Choosing N-representability conditions beyond P, Q and G: 11 electrons in 8 orbitals of NiC⁻ at 2.30 Å

NiC⁻, with its nuclei 2.30 Å apart along z. We keep 11 electrons in 8 delocalized ROHF/def2-TZVP orbitals of the doublet, named by their main parts, and freeze the other 24. Filled in the mean field: 1 = s(C), 2 = dyz(Ni), 3 = dxy(Ni), 4 = pz(C) − s(Ni), 5 = pz(C) + s(Ni). Half filled: 6 = py(C). Empty: 7 = px(C), 8 = dz²(Ni).

H = Σ h_pq E_pq + ½ Σ (pq|rs)(E_pq E_rs − δ_qr E_ps), where E_pq = a_p†a_q + b_p†b_q, and a and b annihilate up and down electrons. Our bounds are for this finite model, defined by these rounded integrals, with h_pq = h_qp, (pq|rs) = (qp|rs) = (rs|pq) and all others zero. Repulsion integrals under 5 were replaced by their mean field. All energies are in millihartree.
h11 = −3706, h22 = −5315, h33 = −5163, h44 = −3289, h55 = −2714, h66 = −3169, h77 = −3297, h88 = −5030, h14 = 275, h15 = 178, h18 = −37, h26 = 81, h45 = −204, h48 = 209, h58 = 557
(11|11) = 543, (11|22) = 250, (11|33) = 243, (11|44) = 451, (11|55) = 216, (11|66) = 505, (11|77) = 549, (11|88) = 275, (22|22) = 1023, (22|33) = 932, (22|44) = 281, (22|55) = 353, (22|66) = 226, (22|77) = 224, (22|88) = 892, (33|33) = 998, (33|44) = 274, (33|55) = 349, (33|66) = 220, (33|77) = 220, (33|88) = 851, (44|44) = 418, (44|55) = 221, (44|66) = 412, (44|77) = 443, (44|88) = 296, (55|55) = 263, (55|66) = 201, (55|77) = 205, (55|88) = 346, (66|66) = 512, (66|77) = 500, (66|88) = 246, (77|77) = 609, (77|88) = 250, (88|88) = 871
(14|14) = 91, (15|15) = 14, (16|16) = 99, (17|17) = 109, (18|18) = 13, (23|23) = 39, (25|25) = 5, (28|28) = 24, (35|35) = 6, (38|38) = 41, (45|45) = 39, (46|46) = 22, (47|47) = 25, (48|48) = 25, (58|58) = 37, (67|67) = 28
(11|15) = −33, (11|18) = −37, (11|26) = 9, (11|45) = 96, (11|48) = 51, (11|58) = 11, (22|14) = −66, (22|15) = −18, (22|18) = 38, (22|26) = −37, (22|45) = −23, (22|48) = −87, (22|58) = −143, (33|14) = −62, (33|15) = −16, (33|18) = 35, (33|26) = −33, (33|45) = −27, (33|48) = −81, (33|58) = −133, (44|14) = 16, (44|15) = −16, (44|18) = −14, (44|26) = 5, (44|45) = 77, (44|48) = 35, (55|14) = −27, (55|15) = −8, (55|26) = −6, (55|45) = −16, (55|48) = −19, (55|58) = −22, (66|14) = 20, (66|15) = −23, (66|18) = −32, (66|26) = 10, (66|45) = 84, (66|48) = 47, (66|58) = 12, (77|14) = 28, (77|15) = −26, (77|18) = −37, (77|26) = 9, (77|45) = 96, (77|48) = 56, (77|58) = 16, (88|14) = −63, (88|15) = −22, (88|18) = 33, (88|26) = −30, (88|45) = −11, (88|48) = −79, (88|58) = −134
(12|16) = 5, (14|15) = 30, (14|18) = 13, (14|45) = 13, (14|48) = 16, (14|58) = 11, (15|18) = 10, (15|45) = −6, (16|46) = 12, (16|68) = −11, (17|47) = 17, (17|78) = −12, (18|45) = −9, (18|48) = −12, (18|58) = −11, (25|28) = −5, (26|48) = 5, (26|58) = 7, (35|38) = −9, (45|48) = 22, (45|58) = 8, (46|56) = 6, (47|57) = 7, (48|58) = 20

How cheaply can we bound the energy E of the lowest doublet to within 1.5? The variational 2-RDM (two-electron reduced density matrix) lower bound, or bootstrap, is a semidefinite program. Its unknowns are the one- and two-body moments (expectation values), and it minimizes ⟨H⟩ under conditions that the true state meets. The moments that it finds, the minimizer, need not be those of any state. They can be taken real, and averaged over spin rotations and the changes of orbitals' signs that leave H unchanged. For an open shell, averaging over rotations makes the program smaller but the bound weaker. We start with the sum rules ⟨N⟩ = 11, ⟨E_pq N⟩ = 11⟨E_pq⟩ and ⟨S²⟩ = ¾, and with ⟨O†O⟩ ≥ 0 for every O that removes two electrons (the P condition), adds two (Q) or moves one (G). At each step we try further conditions, going on to larger ones, up to a limit, if none gains much. We shortlist them by their results, and from that list keep the cheapest that meets the target, or else the cheapest that gains at least three quarters as much as the best.

For orbital 1, say, α1 = a1†a1, β1 = b1†b1, α1′ = 1 − α1, n1 = E11, m1 = 2 − n1, q1 = n1 − 1, S1 is its spin, and z1 and s1 project on zero and single occupation. A configuration lists the number of electrons in each orbital. The upper bound comes from a trial state, here the lowest doublet eigenvector, at −23517.26. Its main configurations, with their weights rounded down, are 22112111 67.5%, 22121111 19.8%, 22122110 12.2%, 22111112 0.09%, 12112112 0.08%, 02122112 0.04%. Numbers are computed in floating point unless they are called proved. Proved bounds are rounded outwards. Unproved energies and gains can be off by 1 in their last digit, as we round them so that they add up. Working uses the printed numbers, an expectation value given without working uses the unrounded moments, and a 0 may be a small number rounded.

Step 1. P, Q and G give −23540.77, which leaves a gap of 23.51. We show a few of the moments, rounded, in units of 10⁻³. We mostly pick ones that differ a lot from the trial state's, or that a test below depends on.
moment | meaning | trial state | minimizer
q7 | excess electrons in px(C) | 0 | −61
s3 | dxy(Ni) singly occupied | 1000 | 906
m1q7 | holes in s(C) times excess electrons in px(C) | 0 | 17
S3·S7 | spin correlation of dxy(Ni) and px(C) | −436 | −220
S4·S8 | spin correlation of orbital 4 and dz²(Ni) | −337 | −424
S5·S8 | spin correlation of orbital 5 and dz²(Ni) | −100 | −148
E84 | an electron from orbital 4 to dz²(Ni) | −372 | −402
Against the trial state, the minimizer changes the terms of H that move no electrons by +21.3. Among the others, it saves most on moving an electron from orbital 4 to dz²(Ni) (−24.6), then an electron from orbital 5 to dz²(Ni) (−19.1).

Erdahl's T1 condition is ⟨O†O + OO†⟩ ≥ 0 for any sum O of products of three annihilators. The three-body terms cancel. T2 is like T1, but for products of a creator followed by two annihilators. The negative eigenvalues of the whole T1 matrix, over spin orbitals, add up to −646 in those units, with most weight on products of the orbitals 348 (15%), 478 (10%), 468 (8%) and 778 (6%). Those of T2 add up to −3419, led by 8†48 (6%), 8†78 (5%), 4†48 (4%) and 8†68 (4%).

To find the numbered tests, we scan thousands of simple inequalities at the minimizer, and pick a few that it breaks, favouring short ones with a large estimated gain.

(1) While dz²(Ni) holds one electron, the other orbitals have spin 0 or 1, to make ½ in all. Then S8·S = ½(S² + S8² − (S − S8)²) is ¾ or −¼. So S8·S ≥ −¼ s8.
⟨S8·S⟩ = ⟨¾ s8 + S1·S8 + S2·S8 + S3·S8 + S4·S8 + S5·S8 + S6·S8 + S7·S8⟩ = ¾(862) + (−3) + 2 + 191 + (−424) + (−148) + (−280) + (−348) = −363.5
⟨¼ s8 + S8·S⟩ = ¼(862) + (−363.5) = −148, which is impossible. The trial state gives 8.1.

(2) X = α7 + β7 − β1′ takes integer values, so X(X − 1) ≥ 0.
⟨½X(X − 1)⟩ = ⟨β1′ − β1′α7 − β1′β7 + α7β7⟩ = 11 − 9 − 10 + 1 = −7, which is impossible. The trial state gives 0.

T2′ extends T2 by letting each of its two squares add its own single annihilators, on any of the same orbitals, to O. Braces limit O to some orbitals. Three sets in braces give the orbitals for each of O's three factors. Doublet or quartet limits O to that spin. We can ask that a few orbitals have a positive reduced density matrix, with only the electron numbers and spins that the other orbitals can complete. Its higher moments are new unknowns, shared with any other condition on those orbitals.
A condition's cost is its number of Lagrange multipliers: one for an equation or inequality, and r(r + 1)/2 for each spin block with r rows, which makes 6304 for P, Q and G. Its least eigenvalue is that of its matrix at the current minimizer, in the moments' units, with a row for each distinct product of operators. Its gain is the rise in the bound when we add it and solve again. A density matrix has a row for each allowed state. Higher moments are chosen to make the least eigenvalue as large as possible, even where kept conditions share them.
To search for good orbitals for a type of condition, we estimate the gains of many choices, solve with up to three of the most promising, and list the best. Other candidates may just take the orbitals of a numbered test. In all we solve with 12 conditions, and list 8.
condition | cost | least eigenvalue | gain
(2) alone | 1 | – | 0.27
(1) for every choice of orbitals | 8 | – | 0.34
doublet T1 on {7}{6,7}{1,4,8} | 45 | −31 | 0.90
doublet T2 on {4,5,8}†{7}{6,7} | 45 | −40 | 0.38
(2) for every choice of orbitals | 56 | – | 0.37
T1 on {1,4,7,8} | 220 | −32 | 0.74
T2′ on {3,4,8} | 606 | −31 | 1.08
density matrix of {3,4,7,8} | 847 | −1.2 | 3.31
We keep the density matrix of {3,4,7,8}, and the gap falls to 20.20.

Step 2. The unit is now 10⁻⁴.
moment | meaning | trial state | minimizer
s3 | dxy(Ni) singly occupied | 10000 | 7923
z1 | s(C) empty | 5 | 94
m2q6 | holes in dyz(Ni) times excess electrons in py(C) | 9 | 379
S3·S6 | spin correlation of dxy(Ni) and py(C) | −4343 | −1965
E85 | an electron from orbital 5 to dz²(Ni) | −1809 | −1981

The negative eigenvalues of T1 add up to −3675, led by 266 (11%), 367 (8%), 468 (6%) and 478 (6%). Those of T2 add up to −17453, led by 8†48 (5%), 8†68 (4%), 4†48 (3%) and 4†46 (2%).

(3) X = m2 − q6, or 3 less the electrons in dyz(Ni) and py(C), takes integer values, so X² ≥ X.
⟨X⟩ = ⟨m2 − q6⟩ = 1193 − (−438) = 1631
⟨X²⟩ = ⟨1 + m2 + 2 z2 − s6 − 2 m2q6⟩ = 10000 + 1193 + 2(23) − 9524 − 2(379) = 957
⟨½X(X − 1)⟩ = ½(957) − ½(1631) = −337, which is impossible. The trial state gives 0.4.

(4) This tests the amplitude for moving an electron from s(C) to dz²(Ni) with the T2 operators u = b1†a1b6, v = b1†a6b8 and w = a8†a1a6, writing (u,v) for ⟨u†v + vu†⟩.
(u,u) = ⟨α1β1′β6 + α1′β1β6′⟩ = ⟨α1′ − α1′β1′ − α1′β6 + β1′β6⟩ = 109 − 94 − 77 + 60 = −2, which is already impossible
(v,v) = ⟨β1′α6β8 + β1α6′β8′⟩ = ⟨1 − β1′ − α6 − β8 + β1′α6 + β1′β8 + α6β8⟩ = 10000 − 109 − 4781 − 4758 + 77 + 99 + 3428 = 3956
(w,w) = ⟨α1α6α8′ + α1′α6′α8⟩ = ⟨α6 − α1′α6 + α1′α8 − α6α8⟩ = 4781 − 60 + 99 − 1272 = 3548
(u,v) = ⟨a6†b8†b6a1⟩ = 191
(u,w) = ⟨a8†b6†b1a6⟩ = 191
(v,w) = ⟨−a8†b8†b1a1⟩ = 170
For O = 20u − v − w, (O,O) = 400(−2) + 3956 + 3548 − 40(191) − 40(191) + 2(170) = −8236, which is impossible. The trial state gives 5821. Mixing in 8236/14057 ≈ 59% of the trial state would repair it, so alone it can close at most that much of the gap.

We solve with 28 conditions, and list 12. From a long list like this one we also drop some at random, but never the best of all.
condition | cost | least eigenvalue | gain
(4) alone | 1 | – | 0.12
(3) for every choice of orbitals | 28 | – | 0.48
T2′ on {1,4,5,8}†{6}{2,6} | 310 | −238 | 0.44
density matrices of all pairs | 420 | −44 | 0.85
T2 on {1,6,8} | 423 | −42 | 0.22
doublet T1 on {6,7}{1,2,8}{1,4,5,6,7} | 1081 | −184 | 1.47
density matrices of {1,4,6,8} and {2,3,4,8} | 1694 | −6.4 | 10.49
doublet T1 on {4,6,7}{4,5,6,7}{1,2,4,5,7,8} | 2145 | −223 | 1.72
T2 on {1,4,6,8}†{1,8}{4,5,6,8} | 2236 | −182 | 1.20
T1 on {4,6,7}{4,5,6,7}{1,2,5,6,7,8} | 2398 | −223 | 1.72
doublet T1 on {1,5,6,8}{4,5,6,7}{2,4,6,7,8} | 4005 | −262 | 2.01
T1 on {1,2,4,5,6,7,8} | 6958 | −279 | 2.41
We keep the density matrices of {1,4,6,8} and {2,3,4,8}, and the gap falls to 9.71.

Step 3.
moment | meaning | trial state | minimizer
q3 | excess electrons in dxy(Ni) | 0 | 1379
q7 | excess electrons in px(C) | 0 | −277
s3 | dxy(Ni) singly occupied | 10000 | 8612
m1q7 | holes in s(C) times excess electrons in px(C) | 0 | 104
E85 | an electron from orbital 5 to dz²(Ni) | −1809 | −2096

The negative eigenvalues of T1 add up to −2979, led by 266 (7%), 478 (6%), 468 (6%) and 358 (5%). Those of T2 add up to −14713, led by 8†48 (5%), 8†68 (3%), 5†56 (3%) and 5†57 (3%).

(5) This tests the amplitude for moving an electron from s(C) to orbital 4 with the T1 operators u = a1a7b7 and v = a4a7b7.
(u,u) = ⟨α1α7β7 + α1′α7′β7′⟩ = ⟨α1′ − α1′α7 − α1′β7 + α7β7⟩ = 81 − 66 − 67 + 4 = −48, which is already impossible
(v,v) = ⟨α4α7β7 + α4′α7′β7′⟩ = ⟨α4′ − α4′α7 − α4′β7 + α7β7⟩ = 3165 − 1090 − 2052 + 4 = 27
(u,v) = ⟨−a4†a1 + a4†a1α7 + a4†a1β7⟩ = −56 + (−13) + 24 = −45
For O = 3u + v, (O,O) = 9(−48) + 27 + 6(−45) = −675, which is impossible. The trial state gives 0.

We solve with 12 conditions, and list 9.
condition | cost | least eigenvalue | gain
(5) alone | 1 | – | 0.26
density matrix of {1,4,7} | 104 | −4.7 | 0.32
density matrices of all pairs | 420 | −23 | 0.43
T2′ on {1,4,5,6,7,8}†{4,8}{5,8} | 1656 | −121 | 0.50
doublet T1 on {1,5,6,8}{1,4,6,7,8}{2,4,5,6,7} | 4753 | −184 | 1.70
T1 on {1,2,4,5,6,7,8} | 6958 | −187 | 1.80
doublet T1 | 14196 | −188 | 1.99
all of T1 | 15792 | −188 | 1.99
T2′ on {4,5,6,7,8}†{4,5,6,8}{2,4,5,6,7,8} | 17363 | −597 | 2.99
We keep T2′ on {4,5,6,7,8}†{4,5,6,8}{2,4,5,6,7,8}, and the gap falls to 6.72.

Step 4.
moment | meaning | trial state | minimizer
q3 | excess electrons in dxy(Ni) | 0 | 1175
q7 | excess electrons in px(C) | 0 | −217
s3 | dxy(Ni) singly occupied | 10000 | 8808
m1q7 | holes in s(C) times excess electrons in px(C) | 0 | 96
E85 | an electron from orbital 5 to dz²(Ni) | −1809 | −1898
Against the trial state, the minimizer changes the terms of H that move no electrons by +17.5. Among the others, it saves most on moving an electron from orbital 5 to dz²(Ni) (−13.0), then an electron from s(C) to dz²(Ni) (−5.6).

The negative eigenvalues of T1 add up to −1578, led by 358 (7%), 177 (6%), 167 (6%) and 478 (6%). Those of T2 add up to −5762, led by 3†36 (4%), 1†18 (3%), 3†37 (3%) and 4†47 (3%).

(6) This tests the spins and occupations of s(C), py(C) and px(C) with the T1 operators u = a1a6b7 and v = a1b6a7.
(u,u) = ⟨α1α6β7 + α1′α6′β7′⟩ = ⟨α1′ − α1′α6 − α1′β7 + α6β7⟩ = 101 − 73 − 76 + 1616 = 1568
(v,v) = ⟨α1β6α7 + α1′β6′α7′⟩ = ⟨α1′ − α1′β6 − α1′α7 + β6α7⟩ = 101 − 76 − 73 + 1616 = 1568
(u,v) = ⟨−a6†b7†b6a7⟩ = 1612
For O = u − v, (O,O) = 1568 + 1568 − 2(1612) = −88, which is impossible. The trial state gives 9.5.

We solve with 6 conditions, and list 5.
condition | cost | least eigenvalue | gain
(6) alone | 1 | – | 0.19
T1 on {1,6,7} | 37 | −45 | 0.36
T1 on {1,2,4,6,7,8} | 2695 | −64 | 0.48
T2′ on {1,4,5,7,8} | 10455 | −82 | 0.84
T2′ on {1,4,5,6,7,8}†{1,4,8}{1,5,6,7,8} | 16824 | −103 | 2.18
We keep T2′ on {1,4,5,6,7,8}†{1,4,8}{1,5,6,7,8}, and the gap falls to 4.54.

Step 5.
moment | meaning | trial state | minimizer
q3 | excess electrons in dxy(Ni) | 0 | 1121
q7 | excess electrons in px(C) | 0 | −168
s3 | dxy(Ni) singly occupied | 10000 | 8858
m1q7 | holes in s(C) times excess electrons in px(C) | 0 | 51
E85 | an electron from orbital 5 to dz²(Ni) | −1809 | −1852

The negative eigenvalues of T1 add up to −1188, led by 266 (9%), 468 (6%), 478 (6%) and 267 (5%).

(7) X = m1 − q7, or 3 less the electrons in s(C) and px(C), takes integer values, so X² ≥ X.
⟨X⟩ = ⟨m1 − q7⟩ = 122 − (−168) = 290
⟨X²⟩ = ⟨1 + m1 + 2 z1 − s7 − 2 m1q7⟩ = 10000 + 122 + 2(26) − 9827 − 2(51) = 245
⟨½X(X − 1)⟩ = ½(245) − ½(290) = −22.5, which is impossible. The trial state gives 4.6.

We solve with 6 conditions, and list 4.
condition | cost | least eigenvalue | gain
(7) for every choice of orbitals | 28 | – | 0.12
density matrix of {2,3,5,8} | 847 | −2.6 | 2.81
doublet T1 on {4,5,7,8}{4,5,6,7,8}{1,2,5,6,7,8} | 3916 | −71 | 0.67
all of T1 | 15792 | −76 | 0.77
We keep the density matrix of {2,3,5,8}, and the gap falls to 1.73.

Step 6.
moment | meaning | trial state | minimizer
q7 | excess electrons in px(C) | 0 | −43
s3 | dxy(Ni) singly occupied | 10000 | 9826
m1q7 | holes in s(C) times excess electrons in px(C) | 0 | 18
S3·S6 | spin correlation of dxy(Ni) and py(C) | −4343 | −3861
E84 | an electron from orbital 4 to dz²(Ni) | −3722 | −3832

The negative eigenvalues of T1 add up to −259, led by 266 (15%), 267 (12%), 468 (8%) and 668 (7%). Those of T2 add up to −1073, led by 1†24 (4%), 4†46 (4%), 4†47 (4%) and 6†67 (3%).

(8) This tests the amplitude for moving a pair from py(C) to px(C) with the T1 operators u = a1a7b7 and v = a1a6b6.
(u,u) = ⟨α1α7β7 + α1′α7′β7′⟩ = ⟨α1′ − α1′α7 − α1′β7 + α7β7⟩ = 29 − 17 − 21 + 0 = −9, which is already impossible
(v,v) = ⟨α1α6β6 + α1′α6′β6′⟩ = ⟨α1′ − α1′α6 − α1′β6 + α6β6⟩ = 29 − 16 − 19 + 11 = 5
(u,v) = ⟨a7†b7†b6a6⟩ = −1
For O = 7u + v, (O,O) = 49(−9) + 5 + 14(−1) = −450, which is impossible. The trial state gives 9.4.

We solve with 8 conditions, and list 7.
condition | cost | least eigenvalue | gain
(8) with any coefficients | 3 | −8.5 | 0.04
density matrices of {1,2,3}, {1,2,4}, {1,2,7} and {2,6,7} | 416 | −2.6 | 0.15
density matrix of {1,2,6,7} | 847 | −0.83 | 0.18
doublet T2 on {1,2,6}†{1,4,5,6,8}{2,4,5,6,8} | 5253 | −13 | 0.03
all of T1 | 15792 | −27 | 0.19
quartet T2 | 25200 | −15 | 0.04
doublet T2 on {1,2,3,4,5,6,8}†{4,5,6,8}{1,2,3,4,5,6,8} | 39340 | −54 | 0.23
We keep doublet T2 on {1,2,3,4,5,6,8}†{4,5,6,8}{1,2,3,4,5,6,8}, and the gap falls to 1.50.

These six additions cost 76915, and meet the target, to these digits. Leaving out each addition in turn would lose 0.08, 1.97, 0.13, 0.79, 2.58 and 0.23. For comparison, P, Q and G would leave 20.39 with all of T1 at a cost of 15792, or 11.10 with all of T2′ at a cost of 164856.

For the member of the multiplet with Sz = S, which S₊ annihilates, instead of the average over rotations, P, Q and G alone would cost 18200 and leave an energy gap of 19.75.

For the conditions that we kept, the Lagrange multipliers write H as a constant plus terms with nonnegative expectation values (a sum-of-squares certificate, too long to print). Rounding them and the trial state, checking in exact arithmetic and rounding the result outwards proves −23518.77 ≤ E ≤ −23517.25. Strictly, that window is slightly wider than the target.
Evaluating the certificate in the trial state shows where the remaining gap is, rounded so as to add up: 0.02 in P, 0.16 in Q, 0.26 in G, 0.13 in the density matrix of {3,4,7,8}, 0.15 in the density matrices of {1,4,6,8} and {2,3,4,8}, 0.18 in T2′ on {4,5,6,7,8}†{4,5,6,8}{2,4,5,6,7,8}, 0.16 in T2′ on {1,4,5,6,7,8}†{1,4,8}{1,5,6,7,8}, 0.07 in the density matrix of {2,3,5,8} and 0.37 in doublet T2 on {1,2,3,4,5,6,8}†{4,5,6,8}{1,2,3,4,5,6,8}.